Three lower bounds compared for a quadratic-plus-quartic potential in three dimensions

(a) A particle in three dimensions has H = −∇² + V with V = 9r⁴ + r²/4 (ħ²/2m = 1). E₀ is its lowest energy with angular momentum ℓ = 1. Bound E₀ by a solvable potential, by a factorization and by Temple's inequality.
(b) As in (a), with ℓ = 2.

Bounds are rounded outwards (lower ones down, upper ones up). Gaps, percentages and ratios of misses come from the rounded numbers as printed.

(a) Writing ψ = rYf(r), with Y a spherical harmonic, makes f a radial function in 5 dimensions, with ∇²f = f″ + 4f′/r and weight r⁴.

The harmonic potential V₀ = 49r²/4 has levels eₙ = (7/2)(4n + 5). Since
  V − V₀ + 4 = 9r⁴ − 12r² + 4 = 9(r² − 2/3)² ≥ 0
min–max gives E₀ ≥ 35/2 − 4 = 27/2.

For real W(r), integrating ‖f′ + Wf‖² by parts gives H = A†A + U, with A = d/dr + W and U = V + div W − W², where div W = W′ + 4W/r (it is enough to treat f that vanish near r = 0). As A†A ≥ 0, E₀ ≥ inf U, and a number lies under U if the difference can be written with no negative term. With W = br² + a, U = (9 − b²)r⁴ + (1/4 − 2ab)r² + 6br − a² + 4a/r, and inf U is largest near a = 1.14 and b = 2.96. For W = 35r²/12 + 7/6,
  div W = 35r/2 + 14/(3r) and W² = 1225r⁴/144 + 245r²/36 + 49/36
  U = 71r⁴/144 − 59r²/9 + 35r/2 − 49/36 + 14/(3r)
  r(U − 115/8) = 71r⁵/144 − 59r³/9 + 35r²/2 − 1133r/72 + 14/3 = (r − 3/4)²[(r − 2)²(71r/144 + 56/27) + 551r²/864 + 17r/36] + 887r³/6912 + 137r²/13824 ≥ 0
so E₀ ≥ 115/8 > 14.37.

Let E₁ be the next level in this sector. The harmonic potential V₀ = 16r² has levels eₙ = 4(4n + 5). Since
  V − V₀ + 7 = 9r⁴ − 63r²/4 + 7 = 9(r² − 7/8)² + 7/64 ≥ 0
min–max gives E₁ ≥ 36 − 7 = 29. If E₁ ≥ ρ, then (H − E₀)(H − ρ) ≥ 0, so a state of mean energy η < ρ and variance σ² gives Temple's bounds η − σ²/(ρ − η) ≤ E₀ ≤ η.

For f = φ = e^(−2r²), (H − 20)f = (9r⁴ − 63r²/4)φ. Averaging over the normalized φ², ⟨rⁿ⁺²⟩/⟨rⁿ⟩ = (n + 5)/8, so ⟨r²⟩ = 5/8, ⟨r⁴⟩ = 35/64, ⟨r⁶⟩ = 315/512 and ⟨r⁸⟩ = 3465/4096. Then
  (f, (H − 20)f) = ⟨9r⁴ − 63r²/4⟩ = 315/64 − 315/32 = −315/64
  ‖(H − 20)f‖² = ⟨81r⁸ − 567r⁶/2 + 3969r⁴/16⟩ = 280665/4096 − 178605/1024 + 138915/1024 = 121905/4096
so η = 20 − 315/64 = 965/64 and σ² = 121905/4096 − (315/64)² = 2835/512. Thus E₀ ≥ 965/64 − (2835/512)/(29 − 965/64) = 10335/704 > 14.68.

So 14.68 ≤ E₀ ≤ 15.08, a gap of 2.7% of the height above the bottom of the well. Numerically (uncertified) E₀ ≈ 14.946. On the same scale the lower bounds 13.50, 14.37 and 14.68 miss it by 9.7%, 3.9% and 1.8%, and the upper by 0.90%. Here Temple's inequality comes 0.576/0.266 ≈ 2.2 times closer than the factorization.

(b) Writing ψ = r²Yf(r), with Y a spherical harmonic, makes f a radial function in 7 dimensions, with ∇²f = f″ + 6f′/r and weight r⁶.

The harmonic potential V₀ = 16r² has levels eₙ = 4(4n + 7). Since
  V − V₀ + 441/64 = 9r⁴ − 63r²/4 + 441/64 = 9(r² − 7/8)² ≥ 0
min–max gives E₀ ≥ 28 − 441/64 = 1351/64.

For real W(r), integrating ‖f′ + Wf‖² by parts gives H = A†A + U, with A = d/dr + W and U = V + div W − W², where div W = W′ + 6W/r (it is enough to treat f that vanish near r = 0). With W = br² + a, U = (9 − b²)r⁴ + (1/4 − 2ab)r² + 8br − a² + 6a/r, and inf U is largest near a = 1.34 and b = 2.96. For W = 59r²/20 + 13/10,
  div W = 118r/5 + 39/(5r) and W² = 3481r⁴/400 + 767r²/100 + 169/100
  U = 119r⁴/400 − 371r²/50 + 118r/5 − 169/100 + 39/(5r)
  r(U − 89/4) = 119r⁵/400 − 371r³/50 + 118r²/5 − 1197r/50 + 39/5 = (r − 4/5)²[(119/400)r(r − 2)² + (833/500)(r − 5/2)² + 81r/400 + 71/40] + 887r³/10000 + 393r²/50000 ≥ 0
so E₀ ≥ 89/4 = 22.25.

The harmonic potential V₀ = 25r² has levels eₙ = 5(4n + 7). Since
  V − V₀ + 137/8 = 9r⁴ − 99r²/4 + 137/8 = 9(r² − 11/8)² + 7/64 ≥ 0
min–max gives E₁ ≥ 55 − 137/8 = 303/8.

For f = φ = e^(−9r²/4), (H − 63/2)f = (9r⁴ − 20r²)φ. Averaging over the normalized φ², ⟨rⁿ⁺²⟩/⟨rⁿ⟩ = (n + 7)/9, so ⟨r²⟩ = 7/9, ⟨r⁴⟩ = 7/9, ⟨r⁶⟩ = 77/81 and ⟨r⁸⟩ = 1001/729. Then
  (f, (H − 63/2)f) = ⟨9r⁴ − 20r²⟩ = 7 − 140/9 = −77/9
  ‖(H − 63/2)f‖² = ⟨81r⁸ − 360r⁶ + 400r⁴⟩ = 1001/9 − 3080/9 + 2800/9 = 721/9
so η = 63/2 − 77/9 = 413/18 and σ² = 721/9 − (77/9)² = 560/81. Thus E₀ ≥ 413/18 − (560/81)/(303/8 − 413/18) = 9667/430 > 22.48.

So 22.48 ≤ E₀ ≤ 22.95, a gap of 2.1% of the height above the bottom of the well. Numerically (uncertified) E₀ ≈ 22.758. On the same scale the lower bounds 21.10, 22.25 and 22.48 miss it by 7.3%, 2.2% and 1.2%, and the upper by 0.84%. Here Temple's inequality comes 0.508/0.278 ≈ 1.8 times closer than the factorization.